The low levels of He₆H¹²⁺ as a piece of the body-centred cubic lattice

Nuclei 1–7, of charges 2, 2, 2, 1, 2, 2, 2, are fixed at (0,1,1), (1,0,0), (1,0,2), (2,1,1), (2,3,1), (3,2,0) and (3,2,2), in units of 1.2/√3. An electron in ℝ³, at distances r₁, …, r₇ from them, has H = −½Δ − 2/r₁ − 2/r₂ − 2/r₃ − 1/r₄ − 2/r₅ − 2/r₆ − 2/r₇ in atomic units. Which levels lie below −6.845, and in what order?

Bounds are rounded outwards (lower ones down, upper ones up). Gaps come from the printed bounds.

The point group C₂v makes the sites within {1,5} and {2,3,6,7} equivalent. Its 4 symmetry sectors are named here by a function that belongs to each, about the centroid, (s) being the invariant one. The second level of (s) is called 2(s). One s orbital on each of the 7 sites spans 3×(s), (z), 2×(x+y) and (z(x+y)), and the 21 p orbitals span 6×(s), 5×(z), 6×(x+y) and 4×(z(x+y)).

The table gives the distances Rᵢⱼ and, from their unrounded values, the potential of the other charges Zⱼ and ⟨H⟩ (rounded up) in each nucleus's own 1s orbital.
site | to 1 | to 2 | to 3 | to 4 | to 5 | to 6 | to 7 | Σ Zⱼ/Rᵢⱼ | 1s energy
1 | 0 | 1.2 | 1.2 | 1.39 | 1.96 | 2.30 | 2.30 | 6.82 | −8.70
2 | 1.2 | 0 | 1.39 | 1.2 | 2.30 | 1.96 | 2.4 | 6.67 | −8.57
4 | 1.39 | 1.2 | 1.2 | 0 | 1.39 | 1.2 | 1.2 | 9.55 | −8.29

By Birman–Schwinger, the levels below −(3.7)²/2 are as many as the eigenvalues above 3.7 of Σ ZᵢPᵢₙ/n, where Zᵢ is site i's charge and Pᵢₙ projects on its shell n of Sturmians (hydrogen orbitals with exponent 3.7) in the inner product of −½Δ + 6.845. Past shell N, replacing 1/n by 0 can only lower that count, and by 1/(N+1) only raise it. The larger count is finite once 13/(N+1) < 3.7, from N = 3 on. Interval arithmetic gives these numbers of levels in each sector, and of states in all:
N | (s) | (z) | (x+y) | (z(x+y)) | states | time
2 | ≥0 | ≥0 | ≥0 | ≥0 | ≥0 | 4 ms
3 | 1–9 | 0–4 | 0–7 | 0–4 | 1–24 | 20 ms
4 | 1–4 | 0–1 | 1–2 | 0–1 | 2–8 | 30 ms
6 | 3 | 1 | 1–2 | 1 | 6–7 | 80 ms
8 | 3 | 1 | 2 | 1 | 7 | 0.2 s
So exactly 7 states, not counting spin, lie below −6.845.

Moving the exponent from 3.7 until a count changes encloses each level E.
level | N=4 (0.1 s) | N=8 (0.5 s) | N=11 (3.9 s) | functions | last gap/(−E)
1(s) | [−10.8, −8.9] | [−10.231, −10.143] | [−10.209, −10.173] | 953 | 0.4%
2(s) | [−9.33, −6.35] | [−8.15, −7.95] | [−8.100, −8.033] | 953 | 0.8%
3(s) | [−8.29, −4.86] | [−7.42, −7.25] | [−7.378, −7.324] | 953 | 0.7%
1(z) | [−9.50, −6.45] | [−8.32, −8.10] | [−8.264, −8.191] | 851 | 0.9%
1(x+y) | [−10.4, −7.1] | [−9.53, −9.36] | [−9.488, −9.424] | 917 | 0.7%
2(x+y) | [−9.17, −4.65] | [−7.59, −7.21] | [−7.50, −7.38] | 917 | 2%
1(z(x+y)) | [−9.35, −4.87] | [−7.84, −7.48] | [−7.76, −7.64] | 821 | 2%
Of 17 pairs of levels in different sectors, these columns order 0, 14 and 17. N = 11 proves 1(s) < 1(x+y) < 1(z) < 2(s) < 1(z(x+y)) < 2(x+y) < 3(s).

The first excitation, to 1(x+y), costs between 0.685 and 0.785.

With all lengths times 2, N = 11 gives 1(s) in [−5.81, −5.62], 1(x+y) in [−5.75, −5.50], 1(z) in [−5.49, −5.14], 2(s) in [−5.46, −5.10], 1(z(x+y)) in [−5.47, −5.10], 2(x+y) in [−5.43, −5.04] and 3(s) in [−5.01, −4.83]. These enclosures don't show that any pair changes order.